Two-mode Dicke model of 2 + 20 qubits with a diamagnetic term and a direct dipole coupling

Qubits with Pauli matrices X, Y, Z form groups of N = 2 and 20, and Σₛ sums over group s. They couple to two untruncated modes through q = a + a†, q′ = b + b† and yₛ = ΣₛXᵢ/√Nₛ. In units of a's quantum,
H = a†a + 2.25b†b + 0.25Σ₁Zᵢ + 0.75Σ₂Zᵢ + 0.1q² + 0.2qy₁ + 0.25qy₂ − 0.2q′y₁ + 0.5q′y₂ + 0.25y₂².
Enclose the ground energy E over all spin sectors, and ⟨q²⟩.

Bounds and percentage ranges are rounded outwards (lower ends down, upper ends up), and product states' energies are rounded up. Gaps and percentage errors come from the printed numbers.

With |A|² = A†A, a†a = |a − a†|²/4 + q²/4 − 1/2, so the commuting coordinates x = (q, q′, y₁, y₂) have the potential xᵀKx/4, with K = [1.4, 0, 0.4, 0.5; 0, 2.25, −0.4, 1; 0.4, −0.4, 0, 0; 0.5, 1, 0, 1]. The qubits' splittings are Δ = 0.5, 1.5. If each group were an oscillator (Holstein–Primakoff), the squared frequencies would be the eigenvalues of diag(1, 2.25, 0.5, 1.5)(K + diag(0, 0, 0.5, 1.5)), so z⁴ − 10.4625z³ + 29.865z² − 25.21565625z + 3.132421875 = 0 and z ≈ 0.149, 1.22, 2.70, 6.40. The unrounded roots estimate E as (Σ√z − 5.25)/2 − 15.5 ≈ −15.29441. A product state with ⟨X⟩ = 0, 0, and each mode in its best Gaussian state, gives E ≤ −15.15839. Ritz's method on 19488 permutation-symmetric states about it gives E ≤ −15.29138, a gain of C ≈ 0.133.

From below, subtract |A|²/4 for one operator A on each mode and each qubit, as if the ground state were a Gaussian in x.
For a: A = (a − a†) + 1.153q − 0.013q′ + 0.242y₁ + 0.168y₂. Its commutator leaves (1.153 − 1)/2 = 0.0765.
For b: A = 1.5(b − b†) − 0.02q + 1.465q′ − 0.228y₁ + 0.372y₂. Its commutator leaves (2.1975 − 2.25)/2 = −0.02625.
For a qubit of group 1: A = −icY + 0.754(X − y₁/√2) + (0.165q − 0.104q′ + 0.676y₁ + 0.013y₂)/√2. Its own X has the weight 0.754 + (0.676 − 0.754)/2 = 0.715, so c = 0.5/0.715 ≈ 0.69930 makes the commutator supply 0.25Z. In the sum over the group, Σ(X − y/√N)² = N − y² and its cross terms cancel, so the group costs 2(c² + 0.754²)/4 ≤ 0.52877.
For a qubit of group 2: A = −icY + 1.212(X − y₂/√20) + (0.205q + 0.302q′ + 0.023y₁ + 1.517y₂)/√20. Its own X has the weight 1.212 + (1.517 − 1.212)/20 = 1.22725, so c = 1.5/1.22725 ≈ 1.222245, and the cost is 20(c² + 1.212²)/4 ≤ 14.81414.
Let W's rows be the linear forms in x that end each A. What is left of K is
K + diag(0, 0, 0.754², 1.212²) − WᵀW = [0.000941, −0.000461, 0.000159, 0.000606; −0.000461, 0.001586, 0.000524, 0.000422; 0.000159, 0.000524, 0.000463, 0.000481; 0.000606, 0.000422, 0.000481, 0.000878].
That is positive semidefinite, with the nonzero pivots 9.4e-4, 0.0014, 1.7e-4, 8.6e-5, so E ≥ 0.0765 − 0.02625 − 0.52877 − 14.81414 = −15.29266.

With more digits, and with parts of W left out:
restriction | lower bound | gap/C | time
no x in the modes' A (adiabatic) | −16.906 | 12 | 20 ms
W diagonal | −16.078 | 5.9 | 20 ms
no q or q′ in the qubits' A | −15.368 | 0.58 | 20 ms
no y in the modes' A | −15.463 | 1.3 | 20 ms
no restriction | −15.29173 | 0.0026 | 20 ms
The oscillator estimate is too low by 2.0% to 2.3% of C.

Re-optimized squares give H + 0.01q² ≥ −15.28249 and H − 0.01q² ≥ −15.30114. Subtracting E ≤ −15.29138 and dividing shows 0.889 ≤ ⟨q²⟩ ≤ 0.976 in the ground state, where a's vacuum has 1.

With one thing changed, and C taken afresh in each row:
change | product state's ⟨X⟩ | its energy | oscillator estimate | E | gap/C
mode–qubit couplings × 0.25 | 0, 0 | −15.158392 | −15.196055 | [−15.195183, −15.195140] | 0.0012
× 0.5 | 0, 0 | −15.158392 | −15.214201 | [−15.213351, −15.213290] | 0.0011
× 0.75 | 0, 0 | −15.15839 | −15.24599 | [−15.24483, −15.24469] | 0.0016
× 1.5 | 0, 0 | −15.1583 | −15.4788 | [−15.4507, −15.4483] | 0.0083
× 2 | 0.85, −0.399 | −15.321 | unstable | [−15.877, −15.829] | 0.094
each N × 4 | 0, 0 | −61.65839 | −61.79441 | [−61.79366, −61.79352] | 0.0010
each N × 20 | 0, 0 | −309.658392 | −309.794413 | [−309.794255, −309.794224] | 2.3e-4